The least nuclear charge that holds five bosons, three of charge −1 and two of charge −4

In the continuum, bosons of unit mass, three of charge −1 and two of charge −4, surround a fixed charge Z: H = Σ (pᵢ²/2 − Zqᵢ/rᵢ) + Σ qᵢqⱼ/rᵢⱼ, with qᵢ their charges' magnitudes. Bound Z*, the infimum of the Z at which the bottom E of its spectrum is an eigenvalue.

Bounds are rounded outwards (lower ones down, upper ones up). Gaps come from the printed bounds.

1. Lieb's argument. Let ψ be a normalizable ground state, and take the inner product of (H − E)ψ = 0 with rᵢψ, the weight being cut off far away if need be. The Hamiltonian without particle i is at least E, and the kinetic term is positive, as rp² + p²r > 0 by Hardy's inequality. So Σⱼ qᵢqⱼ⟨rᵢ/rᵢⱼ⟩ < Zqᵢ. Summed over any group, with rᵢ + rⱼ ≥ rᵢⱼ, this gives (Σq)² − Σq² < 2ZΣq. Taking in more and more of the particles:
Charge −4: Z > (8² − 2·16)/16 = 2
All particles: Z > (11² − (3 + 2·16))/22 = 43/11 ≥ 3.90

2. Adding the last particle. Multiply a lowest state of the others by e^(−ζr), whose normalized density has a potential nowhere above ζ. Symmetry needn't be imposed, as the lowest energy is always bosonic. The energy changes by at most ζ²/2 − (Z − 10)ζ for a charge −1 and ζ²/2 − 4(Z − 7)ζ for a charge −4. For Z > 10 each can be negative, so E lies below every threshold, and is an eigenvalue by the HVZ theorem.

Result: 3.90 ≤ Z* ≤ 10. Relative to the charge that makes it neutral, 11, the gaps are 72.7% (charge −4) and 55.5% (all particles).

At Z = 12, the best ζ in step 2 shows that removal costs I ≥ 2²/2 for a charge −1 and 20²/2 for a charge −4. The Hamiltonian without particle i is then at least E + Iᵢ, and step 1 sharpens to Σ Iᵢ⟨rᵢ⟩ < ZΣq − Σ qᵢqⱼ, over pairs. That gives 6⟨r⟩₁ + 400⟨r⟩₄ < 12·11 − 43 = 89, where the subscript is q. So the mean radii are below 14.9 and 0.223.

Second case. Bosons of unit mass, three of charge −1 and six of charge −4, surround a fixed charge Z: H = Σ (pᵢ²/2 − Zqᵢ/rᵢ) + Σ qᵢqⱼ/rᵢⱼ, with qᵢ their charges' magnitudes.

1. Lieb's argument.
Charge −4: Z > (24² − 6·16)/48 = 10
All particles: Z > (27² − (3 + 6·16))/54 = 35/3 ≥ 11.66

2. Adding the last particle. The energy changes by at most ζ²/2 − (Z − 26)ζ for a charge −1 and ζ²/2 − 4(Z − 23)ζ for a charge −4. For Z > 26 each can be negative, so E lies below every threshold, and is an eigenvalue by the HVZ theorem.

Result: 11.66 ≤ Z* ≤ 26. Relative to the charge that makes it neutral, 27, the gaps are 59.3% (charge −4) and 53.1% (all particles).

At Z = 28, the best ζ in step 2 shows that removal costs I ≥ 2²/2 for a charge −1 and 20²/2 for a charge −4. That gives 6⟨r⟩₁ + 1200⟨r⟩₄ < 28·27 − 315 = 441, where the subscript is q. So the mean radii are below 73.5 and 0.368.

Third case. Bosons of unit mass, four of charge −1 and two of charge −4, surround a fixed charge Z: H = Σ (pᵢ²/2 − Zqᵢ/rᵢ) + Σ qᵢqⱼ/rᵢⱼ, with qᵢ their charges' magnitudes.

1. Lieb's argument.
Charge −4: Z > (8² − 2·16)/16 = 2
All particles: Z > (12² − (4 + 2·16))/24 = 4.5

2. Adding the last particle. The energy changes by at most ζ²/2 − (Z − 11)ζ for a charge −1 and ζ²/2 − 4(Z − 8)ζ for a charge −4. For Z > 11 each can be negative, so E lies below every threshold, and is an eigenvalue by the HVZ theorem.

Result: 4.5 ≤ Z* ≤ 11. Relative to the charge that makes it neutral, 12, the gaps are 75.0% (charge −4) and 54.2% (all particles).

At Z = 13, the best ζ in step 2 shows that removal costs I ≥ 2²/2 for a charge −1 and 20²/2 for a charge −4. That gives 8⟨r⟩₁ + 400⟨r⟩₄ < 13·12 − 54 = 102, where the subscript is q. So the mean radii are below 12.8 and 0.255.